Casimir bounds for a Heisenberg magnet on a graph of ten sites and 13 bonds

Site i has spin sᵢ and spin vector Sᵢ (ħ = 1). Enclose the lowest eigenvalue E₀ of
  (a) H = S₁·S₂ + S₂·S₃ + S₂·S₄ + S₃·S₄ + S₃·S₅ + S₃·S₆ + S₄·S₇ + S₄·S₈ + S₄·S₉ + S₅·S₉ + S₆·S₉ + S₈·S₉ + S₈·S₁₀, with spin 1 on sites 1, 4, 5, 6 and 10; 2 on sites 2, 3, 7, 8 and 9
  (b) H = 4S₁·S₂ + 4S₂·S₃ + S₂·S₄ + 4S₃·S₄ + 4S₃·S₅ + 4S₃·S₆ + S₄·S₇ + S₄·S₈ + 4S₄·S₉ + 4S₅·S₉ + 4S₆·S₉ + 4S₈·S₉ + 4S₈·S₁₀, with all spins 1/2
  (c) H = 3S₁·S₂ + 3S₂·S₃ + 2S₂·S₄ + S₃·S₄ + S₃·S₅ + S₃·S₆ + S₄·S₇ + 2S₄·S₈ + S₄·S₉ + S₅·S₉ + S₆·S₉ + 3S₈·S₉ + 3S₈·S₁₀, with all spins 1/2

Bounds are rounded outwards (lower ones down, upper ones up). Percentages come from the rounded numbers as printed.

(a) Giving each term its own lowest eigenvalue, E₀ ≥ −45. Larger blocks can do better, and the addition of angular momenta solves some of them.

If the spins of two groups of sites add up to p ≥ q, the scalar product of their spin vectors is at least −q(p + 1). Allowing stars (a site with some of its neighbours), write H as the sum of the left sides in
  S₁·S₂ ≥ −1·3 = −3
  S₈·S₁₀ ≥ −3
  S₃·(S₂ + S₅ + S₆) ≥ −2·5 = −10
  S₄·(S₂ + S₃ + S₇ + S₈ + S₉) ≥ −1·11 = −11
  S₉·(S₅ + S₆ + S₈) ≥ −10
So E₀ ≥ −37.

Over all pairs of a group with total spin S, Σ Sᵢ·Sⱼ = [S(S+1) − Σ sᵢ(sᵢ+1)]/2. Allowing fully connected groups, write H as the sum of the left sides in
  S₁·S₂ ≥ −3
  S₄·S₇ ≥ −3
  S₈·S₁₀ ≥ −3
  S₅·(S₃ + S₉) ≥ −1·5 = −5
  S₆·(S₃ + S₉) ≥ −5
  S₂·S₃ + S₂·S₄ + S₃·S₄ ≥ (0 − 2·6 − 2)/2 = −7
  S₄·S₈ + S₄·S₉ + S₈·S₉ ≥ (0 − 2 − 2·6)/2 = −7
So E₀ ≥ −33. Allowing bipartite blocks (two groups with every bond between them) gains nothing.

For an upper bound, take the state with
  S₁ and S₂ coupled to spin 1 down, with scalar product −3 and ⟨S₁ᶻ⟩ = 1/2, ⟨S₂ᶻ⟩ = −3/2
  S₃ + S₇ + S₉ (spin 6) and S₄ + S₅ + S₆ (spin 3) coupled to spin 3 up, with scalar product −21 and ⟨S₃ᶻ⟩ = ⟨S₇ᶻ⟩ = ⟨S₉ᶻ⟩ = 7/4, ⟨S₄ᶻ⟩ = ⟨S₅ᶻ⟩ = ⟨S₆ᶻ⟩ = −3/4
  S₈ and S₁₀ coupled to spin 1 down, with scalar product −3 and ⟨S₈ᶻ⟩ = −3/2, ⟨S₁₀ᶻ⟩ = 1/2
The moments follow from a rule: if spins p and q are coupled to total spin S with Sᶻ = S, the first has the mean z component [S(S+1) + p(p+1) − q(q+1)]/(2S + 2). In a group of sites at its largest spin p, Sᵢ acts as sᵢ/p times the group's spin, and an inner bond gives sᵢsⱼ. A bond between separate factors of the state gives ⟨Sᵢᶻ⟩⟨Sⱼᶻ⟩. This gives ⟨H⟩ = −3 + (−3/2)·(7/4) + (−3/2)·(−3/4) − 7/3 − 7/3 − 7/3 − 7/3 + (−3/4)·(−3/2) − 7/3 − 7/3 − 7/3 + (−3/2)·(7/4) − 3 = −76/3 ≤ −25.3333.

Hence −33 ≤ E₀ ≤ −25.3333, a gap of 30% of the trial energy's depth below the spectrum's mean (at 0).

(b) Term by term, E₀ ≥ −129/4.

Allowing stars, write H as the sum of the left sides in
  4S₁·S₂ ≥ −4·(1/2)·(3/2) = −3
  4S₈·S₁₀ ≥ −3
  S₃·(S₂ + S₅ + S₆) ≥ −(1/2)·(5/2) = −5/4
  3S₃·(S₂ + S₄ + S₅ + S₆) ≥ −3·(1/2)·3 = −9/2
  S₄·(S₂ + S₃ + S₇ + S₈ + S₉) ≥ −(1/2)·(7/2) = −7/4
  S₉·(S₅ + S₆ + S₈) ≥ −5/4
  3S₉·(S₄ + S₅ + S₆ + S₈) ≥ −9/2
The shared terms add up: 1 + 3 = 4 for S₂·S₃, S₃·S₅, S₃·S₆, S₄·S₉, S₅·S₉, S₆·S₉, S₈·S₉; 3 + 1 = 4 for S₃·S₄. So E₀ ≥ −77/4 = −19.25. Allowing fully connected groups gains nothing. Allowing bipartite blocks gains nothing.

For an upper bound, take the state with
  S₄ + S₅ + S₆ (spin 3/2) and S₃ + S₇ + S₉ (spin 3/2) coupled to spin 0, with scalar product −15/4
  the singlets S₁·S₂ = S₈·S₁₀ = −3/4
This gives ⟨H⟩ = 4·(−3/4) + 4·(−5/12) + 4·(−5/12) + 4·(−5/12) − 5/12 + 4·(−5/12) + 4·(−5/12) + 4·(−5/12) + 4·(−3/4) = −197/12 ≤ −16.4166.

Hence −19.25 ≤ E₀ ≤ −16.4166, a gap of 17% of the trial energy's depth below the spectrum's mean (at 0). Numerically (uncertified) E₀ ≈ −17.0192, so the lower bound has 79% of the slack.

(c) Term by term, E₀ ≥ −69/4.

Allowing stars, write H as the sum of the left sides in
  S₁·S₂ ≥ −(1/2)·(3/2) = −3/4
  S₄·S₇ ≥ −3/4
  S₈·S₁₀ ≥ −3/4
  2S₂·(S₁ + S₃ + S₄) ≥ −2·(1/2)·(5/2) = −5/2
  S₃·(S₂ + S₄ + S₅ + S₆) ≥ −(1/2)·3 = −3/2
  2S₈·(S₄ + S₉ + S₁₀) ≥ −5/2
  S₉·(S₄ + S₅ + S₆ + S₈) ≥ −3/2
Here 1 + 2 = 3 for S₁·S₂, S₈·S₁₀; 2 + 1 = 3 for S₂·S₃, S₈·S₉. So E₀ ≥ −41/4 = −10.25. Allowing fully connected groups gains nothing. Allowing bipartite blocks gains nothing.

For an upper bound, take a + b − c + d, where a = (1,2)(3,5)(4,7)(6,9)(8,10), b = (1,2)(3,5)(4,7)(6,10)(8,9), c = (1,5)(2,3)(4,7)(6,9)(8,10), d = (1,2)(3,6)(4,7)(5,9)(8,10) are products of singlets (↑↓ − ↓↑)/√2. Between two of them, Sᵢ·Sⱼ is −3/4 or 3/4 times the overlap if their bonds link i to j in an odd or even number of steps, and otherwise 0. So
  ⟨a|H|a⟩ = (3/4)(−3 − 1 − 1 − 1 − 3) = −27/4
  ⟨a|b⟩ = 1/2, ⟨a|H|b⟩ = (3/8)(−3 − 1 − 1 − 1 − 3 − 3) = −9/2
  ⟨a|c⟩ = −1/2, ⟨a|H|c⟩ = (−3/8)(−3 − 3 − 1 − 1 − 1 − 3) = 9/2
  ⟨a|d⟩ = 1/2, ⟨a|H|d⟩ = (3/8)(−3 − 1 − 1 − 1 − 1 − 1 − 3) = −33/8
  ⟨b|H|b⟩ = (3/4)(−3 − 1 − 1 − 3) = −6
  ⟨b|c⟩ = −1/4, ⟨b|H|c⟩ = (−3/16)(−3 − 3 − 1 − 1 − 1 − 3 − 3) = 45/16
  ⟨b|d⟩ = 1/4, ⟨b|H|d⟩ = (3/16)(−3 − 1 − 1 − 1 − 1 − 1 − 3 − 3) = −21/8
  ⟨c|H|c⟩ = (3/4)(−3 − 1 − 1 − 3) = −6
  ⟨c|d⟩ = −1/4, ⟨c|H|d⟩ = (−3/16)(−3 − 3 − 1 − 1 − 1 − 1 − 1 − 3) = 21/8
  ⟨d|H|d⟩ = (3/4)(−3 − 1 − 1 − 1 − 3) = −27/4
and ⟨H⟩ = [−27/4 + 2·(−9/2) − 2·(9/2) + 2·(−33/8) − 6 − 2·(45/16) + 2·(−21/8) − 6 − 2·(21/8) − 27/4]/[1 + 2·(1/2) − 2·(−1/2) + 2·(1/2) + 1 − 2·(−1/4) + 2·(1/4) + 1 − 2·(−1/4) + 1] = −543/68 ≤ −7.9852.

Hence −10.25 ≤ E₀ ≤ −7.9852, a gap of 28% of the trial energy's depth below the spectrum's mean (at 0). Numerically E₀ ≈ −8.5569, so the lower bound has 75% of the slack.